Whole electrons as constraints: H₂NOH⁺ as the N–O bond stretches, (7e, 6o)

The model geometry is planar Cs, with these bond lengths in Å: N–O 1.28; N–H1 1.02; N–H2 1.02; O–H3 0.98. Angles: H1–N–O 122°, H2–N–O 114°, H3–O–N 113°. Dihedral: H1–N–O–H3 0°. From there N–O is set to r = 1.28, 1.9, 2.2 and 2.6 Å, the pieces moving rigidly. At each point H is the Coulomb Hamiltonian of 7 electrons in the 6 active orbitals of a ²A″ CASSCF/cc-pVDZ solution, with 5 inner orbitals (5 a′) kept full. This finite model is defined by its integrals in double precision, and its lower bounds say nothing about the continuum.

The active orbitals are rotated to diagonalize their Löwdin population on one side of the bond, A (N, H1 and H2), assigned to A if that exceeds ½, and made natural within each side. At 2.6 Å, A has orbitals 1, 2, 3 and 4 of these (Cs labels):
1 (a′): σ(N–H2); N 2p 44%, H2 1s 30%
2 (a′): on N; N 2p 84%, N 2s 13%
3 (a″): N 2pπ
4 (a′): σ*(N–H2); H2 1s 61%, N 2p 21%
5 (a″): O 2pπ
6 (a′): O 2p

E(r) is H's lowest doublet eigenvalue, in millihartree (mEh) from −130.766 hartree, and the stretching energy is E(2.6 Å) − E(1.28 Å). Do the density-matrix lower bounds share out fractions of an electron, and what does it buy to forbid that?

Energy bounds are rounded outwards (lower ones down, upper ones up). The gaps and percentages that follow come from the printed numbers.

⟨H⟩ is linear in the one- and two-electron density matrices (the moments), so its minimum under conditions that every state obeys is a lower bound, here certified in interval arithmetic. The minimizing moments are called the optimum. With annihilators a, occupations n = a†a and their total N, ⟨B†B⟩ ≥ 0 for any linear combination B of monomials aa (D), a†a† (Q) or a†a (G). For aaa (T1) or a†aa (T2), the three-electron terms cancel in ⟨B†B + BB†⟩ ≥ 0. With S_z = S = 1/2, the sum rules are ⟨X(N↑ − 4)⟩ = ⟨X(N↓ − 3)⟩ = ⟨XS₊⟩ = 0 for X = 1 or a†a.

A count K, meaning a sum of occupations with integer coefficients, has integer eigenvalues, so ⟨(K − j)(K − j − 1)⟩ ≥ 0 for every whole j. This cut is linear in the moments. It says that if ⟨K⟩ has the fractional part f, then K's variance is at least f(1 − f), where G only asks for 0.

Full CI gives a numerically exact trial state Ψ, and a stretching energy of 135.907 mEh. Each lower bound below is followed by its gap to the trial energy, as a share of that. N_A counts the active electrons on A, and is listed by its mean and variance (rounded and uncertified). A ! marks a variance that no state could have.
r | E ≤ | N_A in Ψ | E ≥ by DQG | its N_A | E ≥ by DQG+T1+T2 | its N_A
1.28 Å | 0.307 | 4.207, 0.495 | −2.89 (2.4%) | 4.209, 0.486 | 0.223 (0.062%) | 4.207, 0.495
1.9 Å | 93.027 | 4.117, 0.210 | 85.38 (5.6%) | 4.161, 0.194 | 92.881 (0.11%) | 4.119, 0.210
2.2 Å | 120.711 | 4.073, 0.102 | 111.44 (6.8%) | 4.164, 0.090 ! | 120.546 (0.12%) | 4.077, 0.102
2.6 Å | 136.214 | 4.023, 0.028 | 118.67 (13%) | 4.203, 0.020 ! | 134.635 (1.2%) | 4.110, 0.041 !
So at 2.6 Å, DQG and DQG+T1+T2 share the charge between the sides as no state or mixture of states could.

At 2.6 Å, Ψ has the leading weights |211021⟩ 0.960, |221020⟩ 0.024, |011221⟩ 0.0068, |111121⟩ 0.0035 (digits are occupations), and the mean occupations 1.98, 1.02, 1.00, 0.02, 2.00, 0.98. The DQG optimum has 1.98, 1.13, 1.08, 0.02, 1.40, 1.39. Another doublet lies within 1 mEh of Ψ, so a difference in occupations need not be an error. A search over coefficients 0 and ±1 now adds, at first one at a time, cuts that are violated by over 0.001 (n with no arrow counts both spins). Each line describes the optimum under the cuts above it, only the first few are shown, and a sum marked ≈ was taken before rounding. From DQG, each line's cut is the best of up to six tried, except an opening one for N_A.

From DQG, where E ≥ 118.67:
K = N_A = n₁ + n₂ + n₃ + n₄ has the mean 1.978 + 1.126 + 1.077 + 0.023 ≈ 4.203 and, from its terms' variances and covariances, the variance 0.043 + 0.117 + 0.077 + 0.043 + 2(−0.002 + 0.002 − 0.042 − 0.086 − 0.003 + 0.002) ≈ 0.020, below 0.203×0.797 = 0.162 (in Ψ, 4.023 and 0.028). Imposing ⟨(K − 4)(K − 5)⟩ ≥ 0 gives E ≥ 131.20, with 71% of the gap closed.
K = n₁↓ + n₃↑ + n₄↓ − n₂↓ − n₆↓ has the mean 0.9222 and the variance 0.0650, below 0.9222×0.0778 = 0.0717 (in Ψ, 0.9966 and 0.0116). Imposing ⟨K(K − 1)⟩ ≥ 0 gains next to nothing.

From DQG+T1+T2, where E ≥ 134.635:
K = N_A = n₁ + n₂ + n₃ + n₄ has the mean 4.110 and the variance 0.041, below 0.110×0.890 = 0.098 (in Ψ, 4.023 and 0.028). Imposing ⟨(K − 4)(K − 5)⟩ ≥ 0 gives E ≥ 135.607, with 62% of the gap closed.
K = n₂↑ + n₅ + n₆ has the mean 3.7731 and the variance 0.1741, below 0.7731×0.2269 = 0.1754 (in Ψ, 3.7849 and 0.1693). Imposing ⟨(K − 3)(K − 4)⟩ ≥ 0 gives E ≥ 135.652, with 64% of the gap closed so far.

At 1.9 Å, the orbitals are 1 [σ(N–H2), a′], 2 [on N, a′], 3 [N 2pπ, a″], 4 [σ*(N–H2), a′], 5 [O 2pπ, a″] and 6 [O 2p, a′], with the first 4 on A. Ψ has the leading weights |211021⟩ 0.750, |221020⟩ 0.140, |201022⟩ 0.051, |212011⟩ 0.024, and the mean occupations 1.98, 1.07, 1.04, 0.02, 1.95, 0.93. The DQG optimum has 1.98, 1.07, 1.09, 0.02, 1.89, 0.94.

From DQG, where E ≥ 85.38:
K = n₂↓ + n₆↓ − n₃↑ − n₆↑ has the mean −0.3797 and the variance 0.2266, below 0.6203×0.3797 = 0.2355 (in Ψ, −0.3786 and 0.2393). Imposing ⟨K(K + 1)⟩ ≥ 0 gives E ≥ 85.51, with 1.7% of the gap closed.
K = n₁ + n₄ − n₅↓ has the mean 1.1000 and the variance 0.0859, below 0.1000×0.9000 = 0.0900 (in Ψ, 1.0461 and 0.0457). Imposing ⟨(K − 1)(K − 2)⟩ ≥ 0 gives E ≥ 85.54, with 2.1% of the gap closed so far.
K = n₃ + n₅↓ + n₆↑ has the mean 2.3813 and the variance 0.2338, below 0.3813×0.6187 = 0.2359 (in Ψ, 2.3805 and 0.2366). Imposing ⟨(K − 2)(K − 3)⟩ ≥ 0 gains next to nothing.

The lower bounds after up to 18 such cuts each (at most 12 a round), with the share of each gap that the cut for N_A alone closes, and that all of them close (– if the search found none violated by over 0.001 at the start, or there was no gap):
r | DQG and cuts | N_A alone | all cuts | DQG+T1+T2 and cuts | N_A alone | all cuts
1.28 Å | −2.89 (2.4%) | – | – | 0.223 (0.062%) | – | –
1.9 Å | 85.58 (5.5%) | – | 2.6% | 92.881 (0.11%) | – | –
2.2 Å | 112.82 (5.8%) | 14% (E ≥ 112.75) | 15% | 120.546 (0.12%) | – | –
2.6 Å | 131.21 (3.7%) | 71% (E ≥ 131.20) | 71% | 135.652 (0.41%) | 62% (E ≥ 135.607) | 64%

At 2.6 Å, DQG with cuts (12 s, the whole search included) is still looser than DQG+T1+T2 without (4.7 s). In this orbital space the stretching energy is at least 118.67 − 0.307 = 118.363 mEh by DQG, and at least 135.652 − 0.307 = 135.345 by DQG+T1+T2 and cuts.